Band minimum with Rashba spin–orbit coupling, in an oblique lattice with plane group p2

A spin-½ particle in the infinite plane has H = p² + 1.5 p₁σy − 1.5 p₂σx + V, where p₁ and p₂ are the components of −i∇ along ∇x and across it (on the side of ∇y), and

V = 0.4 C₁ − 0.5 C₂
C₁ = cos y
C₂ = cos(x − y)

The coordinates are the phases bᵢ·r of the cell's reciprocal basis, so ∇² = ∂x² + 0.5∂x∂y + 1.25∂y², with energies in units of ħ²b₁²/2m. Reciprocal vectors G = (h, j) have integer entries, and |G|² = h² + 0.5hj + 1.25j². Bound its least energy E₁ over all Bloch vectors. Γ is the point k = 0.

Bounds are rounded outwards (lower ones down, upper ones up), and squared distances are rounded up. Percentages come from the printed numbers.

Term by term, V ≥ v = −(0.4×1 + 0.5×1) = −0.9. First bound E₀, the least energy of p² + V, whose eigenfunction is positive and so fully symmetric.

function | t = p² | mean square
f₁ = 1 | 0 | 1
f₂ = cos x | 1 | 1/2
f₃ = cos y | 1.25 | 1/2
f₄ = cos(x − y) | 1.75 | 1/2
f₅ = cos(x − 2y) | 5 | 1/2
f₆ = cos(2x − 2y) | 7 | 1/2

C₁f₁ = f₃
C₂f₁ = f₄
Vf₁ = 0.4 f₃ − 0.5 f₄
C₁f₄ = (1/2) f₂ + (1/2) f₅
C₂f₄ = (1/2) f₁ + (1/2) f₆
Vf₄ = −0.25 f₁ + 0.2 f₂ + 0.2 f₅ − 0.25 f₆

Orthogonal to f₁ and f₄, p² + V ≥ t + v ≥ 1 − 0.9 = 0.1. So E = −0.212 is a lower bound if the Schur complement of p² + V − E on f₁ and f₄ is nonnegative. Each other function lowers that by at most the product of its couplings over t + v − E, which leaves [[a, b], [b, c]], with
a = 0.212 − 0.08/0.562 ≥ 0.0696
c = 0.981 − 0.02/0.312 − 0.02/4.312 − 0.03125/6.312 ≥ 0.9073
b = −0.25
As a > 0 and ac ≥ b², E₀ ≥ −0.212. From above, f₁ + u f₄ has energy (−0.5 u + 0.875 u²)/(1 + 0.5 u²), and u = 0.27 gives E₀ ≤ −0.068. More functions give −0.1343 ≤ E₀ ≤ −0.1342.

Without V the least energy is min [p² − 1.5 |p|] = −0.5625, so E₁ ≥ −1.463. Multiplying the minimizing spinor plane wave by that eigenfunction gives E₁ ≤ E₀ − 0.5625 ≤ −0.696. Completing squares, H = (p₁ + 0.75σy)² + (p₂ − 0.75σx)² − 1.125 + V. A gauge field, even a matrix one, can't bring the kinetic energy below that of the spinor's modulus, so this diamagnetic inequality gives E₁ ≥ E₀ − 1.125 ≥ −1.260. Or give a share s of p² to the spin terms and the rest to V, and add the two parts' least energies. These rows include the best of s = 0.1, 0.2, …, 0.9:

s | spin part ≥ | lattice part ≥ | E₁ ≥
0.6 | −0.938 | −0.302 | −1.240
0.8 | −0.704 | −0.452 | −1.156

V's symmetries, with the spin turned to match, and time reversal leave 1/2 of the zone, a polygon with corners (5/38, −10/19), (−5/38, 10/19), (23/38, −8/19), (15/38, 8/19) and (15/38, −11/19). Keep 82 spinor waves, and use H ≥ p² − 1.5 |p| − 0.9 on the rest, with |p| ≥ |G| − max |k|, in a Schur complement at energy 0.5, to get a lower matrix. Cut the domain into cells, and let μ be the lower matrix's least eigenvalue at k, which is at most the lowest band there. For any point c, μ − |k − c|² is concave in k, so its least value at the corners bounds the whole cell. With rounded entries, eight triangles give E₁ ≥ −0.947:

corners | μ there | c | squared distance to c | least difference
(0, 0), (−5/38, 10/19), (15/76, 4/19) | −0.812, −0.834, −0.854 | (−0.04, 0.28) | 0.094, 0.073, 0.055 | −0.909
(5/38, −10/19), (0, 0), (5/19, −1/19) | −0.834, −0.812, −0.847 | (0.2, −0.28) | 0.089, 0.110, 0.076 | −0.923
(5/38, −10/19), (23/38, −8/19), (5/19, −1/19) | −0.834, −0.846, −0.847 | (0.3, −0.32) | 0.099, 0.091, 0.086 | −0.937
(5/38, −10/19), (23/38, −8/19), (15/38, −11/19) | −0.834, −0.846, −0.846 | (0.38, −0.47) | 0.073, 0.060, 0.015 | −0.907
(15/76, 4/19), (−5/38, 10/19), (15/38, 8/19) | −0.854, −0.834, −0.846 | (0.14, 0.42) | 0.053, 0.074, 0.066 | −0.912
(5/19, −1/19), (0, 0), (15/38, 8/19) | −0.847, −0.812, −0.846 | (0.21, 0.23) | 0.096, 0.135, 0.098 | −0.947
(5/19, −1/19), (1/2, 0), (15/38, 8/19) | −0.847, −0.818, −0.846 | (0.33, 0.18) | 0.080, 0.055, 0.085 | −0.931
(5/19, −1/19), (23/38, −8/19), (1/2, 0) | −0.847, −0.846, −0.818 | (0.43, −0.24) | 0.057, 0.056, 0.086 | −0.904

Ritz's value at about (0.205, 0.203), found by the bisection below, gives E₁ ≤ −0.853299. The slack is the distance to the best upper bound, as a share of E₀ − E₁ ≈ 0.719. Now bisect the worst cell repeatedly, each half keeping its parent's bound if that is better. Here the corner values and distances aren't rounded.

method | E₁ ≥ | slack | time
diamagnetic | −1.260 | 57% | –
sharing, s = 0.8 | −1.156 | 42% | –
three triangles | −1.183 | 46% | 11 ms
eight triangles | −0.945 | 13% | 49 ms
30 triangles | −0.871 | 2.5% | 0.2 s
120 triangles | −0.85363 | 0.046% | 0.9 s
500 triangles | −0.853308 | 0.0013% | 4.3 s

So −0.853308 ≤ E₁ ≤ −0.853299. At Γ the band is at least −0.812, so the minimum isn't there. The spin terms gain between 1.27 and 1.28 times what they do without V. At other couplings:

spin–orbit terms times | E₀ − E₁ | without V | a near-best k
0.5 | [0.180, 0.181] | 0.141 | (0.33, 0.13)
1 | [0.718, 0.720] | 0.563 | (0.21, 0.20)
1.5 | [1.513, 1.514] | 1.266 | (0.06, 0.09)